A quantum dot of 16 unit cubes in three layers

Layer 1:
· A B ·
C D E F
G H · ·

Layer 2:
· · · ·
· I · ·
J K L ·

Layer 3:
· · · ·
M N · ·
O P · ·

Layers are stacked along z, with x to the right and y up the page. Bound the lowest eigenvalue λ of the continuum −∇² in the union of A to P, with ψ = 0 on its surface. Then bound the probabilities of some well-occupied cubes.

Bounds, including those on probabilities, are rounded outwards (lower ones down, upper ones up). Gaps and the probabilities' ranges come from the printed bounds.

Enlarging the dot lowers λ, so the enclosing 4×3×3 box gives λ ≥ π²(1/16 + 1/9 + 1/9) ≥ 2.810. The ball of the same volume 16, with a radius just under 1.5632, lies lower too (Faber–Krahn), so λ ≥ π²/1.5632² ≥ 4.038. Along a wall-to-wall chord of length ℓ, the kinetic energy is at least π²/ℓ² per unit probability. Summed over the axis-parallel chords through a point, 1/ℓ² is 1/16 + 1/9 + 1/9 = 41/144 in D; 1/9 + 1/9 + 1/4 = 17/36 in H and K; 1/9 + 1/4 + 1/4 = 11/18 in G, N, O and P; 1/9 + 1/9 + 1 = 11/9 in J; 1/16 + 1/4 + 1 = 21/16 in C and E; 1/9 + 1/4 + 1 = 49/36 in A and I; and no less in B, F, L and M. So λ ≥ 41π²/144 ≥ 2.810.

A plane section, which costs at least its own lowest level (certified separately), can replace two of the chords. Each cube then pays for its section and for the chord normal to it.

normal | sections and their lower bounds | a cheapest cube | λ ≥
x | ADHIKNP 3.47; CGJMO 8.98; BE 12.33; F, L 19.73 | D: 3.47 + π²/16 | 4.08
y | GHJKLOP 3.26; CDEFIMN 7.89; AB 12.33 | H: 3.26 + π²/9 | 4.35
z | ABCDEFGH 3.60; MNOP 4.93; IJKL 8.10 | D: 3.60 + π²/9 | 4.69

The inscribed 1×2×3 box DHIKNP gives λ ≤ 49π²/36 ≤ 13.44. A better trial state mixes the normalized ground states of four boxes, each extended by zero: u₁ on DHIKNP (1×2×3, level 13.44), u₂ on GHJKOP (2×1×3, level 13.44), u₃ on CDGH (2×2×1, level 14.81) and u₄ on MNOP (2×2×1, level 14.81). Where they overlap, (∫uᵢuⱼ, ∫∇uᵢ·∇uⱼ) is (0.360, 2.18) for u₁u₂; (0.214, 1.30) for u₁u₃, u₁u₄, u₂u₃ and u₂u₄. These are rounded to the safe side, and ψ = 2u₁ + 2u₂ + u₃ + u₄ has ∫ψ² ≥ 16.304 and ∫|∇ψ|² ≤ 175.38, so λ ≤ 10.76.

Hersch's method gives each shared face its own number p, and adds p∫ψ² over that face to the energy on one side and −p∫ψ² on the other, which changes nothing in total. Each cube then separates into intervals with these Robin coefficients at their ends (∞ at walls), and λ is at least the lowest cube's level. The table gives each interval's two coefficients and its ground state, with rounded constants and coordinates measured within the cube, and adds up the exact levels, each rounded down.

cube | x ends: ground state | y | z | level ≥
A | (∞, 1): sin(2.03x) | (−2.4, ∞): sinh(2.36(1−y)) | (∞, ∞): sin(πz) | 4.11 − 5.56 + 9.86 = 8.41
B | (−1, ∞): (1−x) | (−1.5, ∞): sinh(1.29(1−y)) | (∞, ∞): sin(πz) | −1.66 + 9.86 = 8.20
C | (∞, −1.5): sinh(1.29x) | (−1, ∞): (1−y) | (∞, ∞): sin(πz) | −1.66 + 9.86 = 8.20
D | (1.5, 2.5): cos(1.70x − 0.72) | (0, 2.4): cos(1.13y) | (∞, 0.9): sin(1.99z) | 2.88 + 1.27 + 3.97 = 8.12
E | (−2.5, 3.4): sinh(2.49(1−x) + 0.94) | (∞, 1.5): sin(2.17y) | (∞, ∞): sin(πz) | −6.23 + 4.72 + 9.86 = 8.35
F | (−3.4, ∞): sinh(3.39(1−x)) | (∞, ∞): sin(πy) | (∞, ∞): sin(πz) | −11.51 + 9.86 + 9.86 = 8.21
G | (∞, −0.8): sin(0.759x) | (∞, 1): sin(2.03y) | (∞, 0.6): sin(1.88z) | 0.57 + 4.11 + 3.53 = 8.21
H | (0.8, ∞): sin(1.96(1−x)) | (∞, 0): sin(πy/2) | (∞, −0.3): sin(1.35z) | 3.83 + 2.46 + 1.82 = 8.11
I | (∞, ∞): sin(πx) | (−1.1, ∞): sinh(0.553(1−y)) | (−0.9, −0.2): cosh(1.18(1−z) − 0.17) | 9.86 − 0.31 − 1.39 = 8.16
J | (∞, −1.2): sinh(0.790x) | (∞, ∞): sin(πy) | (−0.6, −0.3): cosh(1.00(1−z) − 0.31) | −0.63 + 9.86 − 1.01 = 8.22
K | (1.2, 3.4): sin(1.71(1−x) + 0.47) | (∞, 1.1): sin(2.06y) | (0.3, 0.7): cos(0.945z − 0.31) | 2.93 + 4.24 + 0.89 = 8.06
L | (−3.4, ∞): sinh(3.39(1−x)) | (∞, ∞): sin(πy) | (∞, ∞): sin(πz) | −11.51 + 9.86 + 9.86 = 8.21
M | (∞, −1.3): sinh(0.978x) | (−1.2, ∞): sinh(0.790(1−y)) | (∞, ∞): sin(πz) | −0.96 − 0.63 + 9.86 = 8.27
N | (1.3, ∞): sin(2.12(1−x)) | (−0.7, ∞): sin(0.921(1−y)) | (0.2, ∞): sin(1.69(1−z)) | 4.49 + 0.84 + 2.85 = 8.18
O | (∞, −0.7): sin(0.921x) | (∞, 1.2): sin(2.09y) | (0.3, ∞): sin(1.74(1−z)) | 0.84 + 4.37 + 3.03 = 8.24
P | (0.7, ∞): sin(1.92(1−x)) | (∞, 0.7): sin(1.92y) | (−0.7, ∞): sin(0.921(1−z)) | 3.68 + 3.68 + 0.84 = 8.20

Hence λ ≥ 8.06, set by K, which beats the planes' 4.69. Subdividing tightens this. Each row below uses the optimal p on its grid for the lower bound, and Rayleigh–Ritz with piecewise triquadratic functions for the upper one. Graded parts grow as 1:3:5 from both ends.

parts per side | numbers p | functions | lower | upper | gap/upper | time
1 | 22 | 45 | 8.16 | 9.59 | 15% | 10 ms
2 equal | 280 | 651 | 8.44 | 9.34 | 9.6% | 60 ms
4 equal | 2656 | 6615 | 8.79 | 9.24 | 4.9% | 0.7 s
4 graded | 2656 | 6615 | 8.91 | 9.21 | 3.3% | 0.8 s
6 graded | 9432 | 24035 | 9.03 | 9.19 | 1.7% | 6.9 s

Add a potential ±v where the ground state has probability P. As a trial state it gives λ(±v) ≤ λ ± vP, so with λ ≤ 9.19, Hersch's lower bounds on λ(+v) and λ(−v) confine P.

place | v | λ(+v) ≥ | λ(−v) ≥ | proved range of P | best trial state
K | 5 | 9.89 | 6.97 | 14.0% to 44.4% | 28.2%
H | 5 | 9.33 | 7.83 | 2.8% to 27.2% | 13.5%
D | 5 | 9.24 | 7.54 | 1.0% to 33.0% | 11.5%